Bose–Bose mixture on the trellis lattice at filling 1 + 1

Each site of the infinite trellis lattice (the 3.3.3.4.4 tiling, of ladders joined by zigzag bonds) holds any number of bosons a and b, with n = n_a + n_b. A site has 2 leg bonds, 1 rung bond and 2 zigzag bonds.
H = −Σ_leg K_ij − Σ_rung K_ij − Σ_zigzag K_ij + Σ u_i, with K_ij = a_i†a_j + b_i†b_j + h.c. and u = 8n_a(n_a − 1) + 8n_b(n_b − 1) + 32n_a n_b.
Bound e, the lowest energy per site at mean density ⟨n_a⟩ = 1 and ⟨n_b⟩ = 1.

Bounds and percentage ranges are rounded outwards (lower ends down, upper ends up). Gaps and other percentages come from the printed numbers.

Anderson's bound writes H as a sum of overlapping cluster Hamiltonians h, each at least its lowest level. A chemical potential handles the density: replacing u by v = u − 16.3n shifts e by −32.6. Each h conserves N = Σ n, so small N can be diagonalized (levels at or near the minimum are rounded down, to certified floors). For the tail of large N, h is bounded by a sum of one-site floors, since ±K_ij ≤ n_i + n_j, and minimizing over the composition gives u ≥ 8n² − 8n.
A leg bond has h = −K₁₂ + 0.2(v₁ + v₂). On |ab, ab⟩, |a², b²⟩, |ab², a⟩, |a²b, b⟩, |a²b², 0⟩ (symmetrized) it is [−0.24, 0, −2, −2, 0; 0, −6.64, −√2, −√2, 0; −2, −√2, 2.96, 0, −√2; −2, −√2, 0, 2.96, −√2; 0, 0, −√2, −√2, 18.96]. For N = 0…4 the lowest levels, with their (N_a, N_b), are 0, −4.26 (1, 0), −7.481 (2, 0), −8.923 (3, 0), −8.9347 (4, 0). For whole n the floor is 1.6n² − 5.86n ≥ 2n − 9.32 on each end, so h ≥ 2N − 18.64, which is at least −8.64 from N = 5 on.
A rung bond has the same h as a leg bond.
A zigzag bond has the same h as a leg bond.
So e ≥ 32.6 − 8.9347 + 1/2 × (−8.9347) − 8.9347 ≥ 10.263.

Trial states bound e from above. The best Gutzwiller product of one-site states that was found without phase separation has probabilities P(0), P(1), … ≈ 0.002, 0.132, 0.734, 0.129, 0.003, <0.001, … with |⟨a⟩| = 0.57 and |⟨b⟩| = 0.57. From its unrounded amplitudes, on-site energy 18.5469 and hopping −3.2746 give e ≤ 15.273. Products of clusters of 2 sites, holding 1/2 of the zigzag bonds, give 14.830. Those of 3 sites, holding 1/3 of the leg bonds and 2/3 of the zigzag bonds, give 14.241. Separating the species, each at density 2, in a cluster product, gives 1/2 × 12.391 + 1/2 × 12.391, or e ≤ 12.391.

In the table, a cluster's bonds first have equal weights within a class, each with its share of its ends. Then each u, n_a, n_b and bond gets its own weight. The chemical potential is optimized for every entry. Sectors up to the listed N (lower for a row's smaller clusters) are certified one by one, on symmetric states, which hold the lowest level by Perron–Frobenius. Gaps from the reweighted bounds to 12.391 are relative to T = 7.20, the size of the hopping energy in the phase-separated state.
clusters | sites | N ≤ | states in the largest sector | e ≥ (equal) | e ≥ (reweighted) | gap | seconds
bonds | 2, 2, 2 | 18 | 50 | 10.263 | 10.263 | 30% | 3
pairs of adjacent bonds of one class + rung bonds | 3, 3, 2 | 9 | 162 | 10.881 | 10.939 | 20% | 2
triangles + rung bonds | 3, 2 | 9 | 162 | 10.922 | 10.940 | 20% | 0.9
4-rings + zigzag bonds | 4, 2 | 12 | 1776 | 10.900 | 10.909 | 21% | 3
two triangles on one bond + rung bonds | 4, 2 | 12 | 3536 | 11.205 | 11.228 | 16% | 5

Once averaged over the lattice's symmetries, a state has the same ⟨n⟩, ⟨u⟩ and ⟨K⟩ throughout each class, and reweighting exploits that. The optimum of the equally weighted two triangles on one bond + rung bonds has these uncertified averages:
part | averages | its best share of the class's u or K
α: 2 sites of degree 3 | ⟨n⟩ = 2.00, ⟨u⟩ = 19.23 | 0.59
β: 2 sites of degree 2 | ⟨n⟩ = 2.00, ⟨u⟩ = 18.95 | 0.25
2 zigzag bonds α–β | ⟨K⟩ = 3.01 | 0.50
1 zigzag bond α–α | ⟨K⟩ = 3.03 | 0.50
2 leg bonds α–β | ⟨K⟩ = 3.12 | 1.00
γ: 2 sites of degree 1 | ⟨n⟩ = 2.00, ⟨u⟩ = 18.60 | 0.16
1 rung bond γ–γ | ⟨K⟩ = 3.33 | 1.00
After reweighting, ⟨u⟩ = 19.01 on sites, ⟨K⟩ = 2.94 on zigzag bonds, ⟨K⟩ = 3.10 on leg bonds and ⟨K⟩ = 3.48 on rung bonds. Leaving the weights of n, of u or of the bonds unoptimized gives 11.214, 11.205 or 11.222. With all weights free, also making equivalent sites agree on every P(n) up to n = 5 gives 11.241. Thus 11.241 ≤ e ≤ 12.391, and the Gutzwiller bound is too high by 40% to 56% of T.

With the hopping scaled by s, using reweighted triangles + rung bonds:
s | e ≥ | Gutzwiller e ≤
1/4 | 15.617 | 16.001
1/2 | 14.479 | 16.001
3/4 | 12.841 | 15.895
5/4 | 8.895 | 14.312
3/2 | 6.761 | 13.123
2 | 2.326 | 10.266
As e is concave in s, the true hopping energy at s = 1 is at least (2.326 − 12.391)/1 = −10.065 and at most (12.391 − 15.617)/0.75 < −4.301.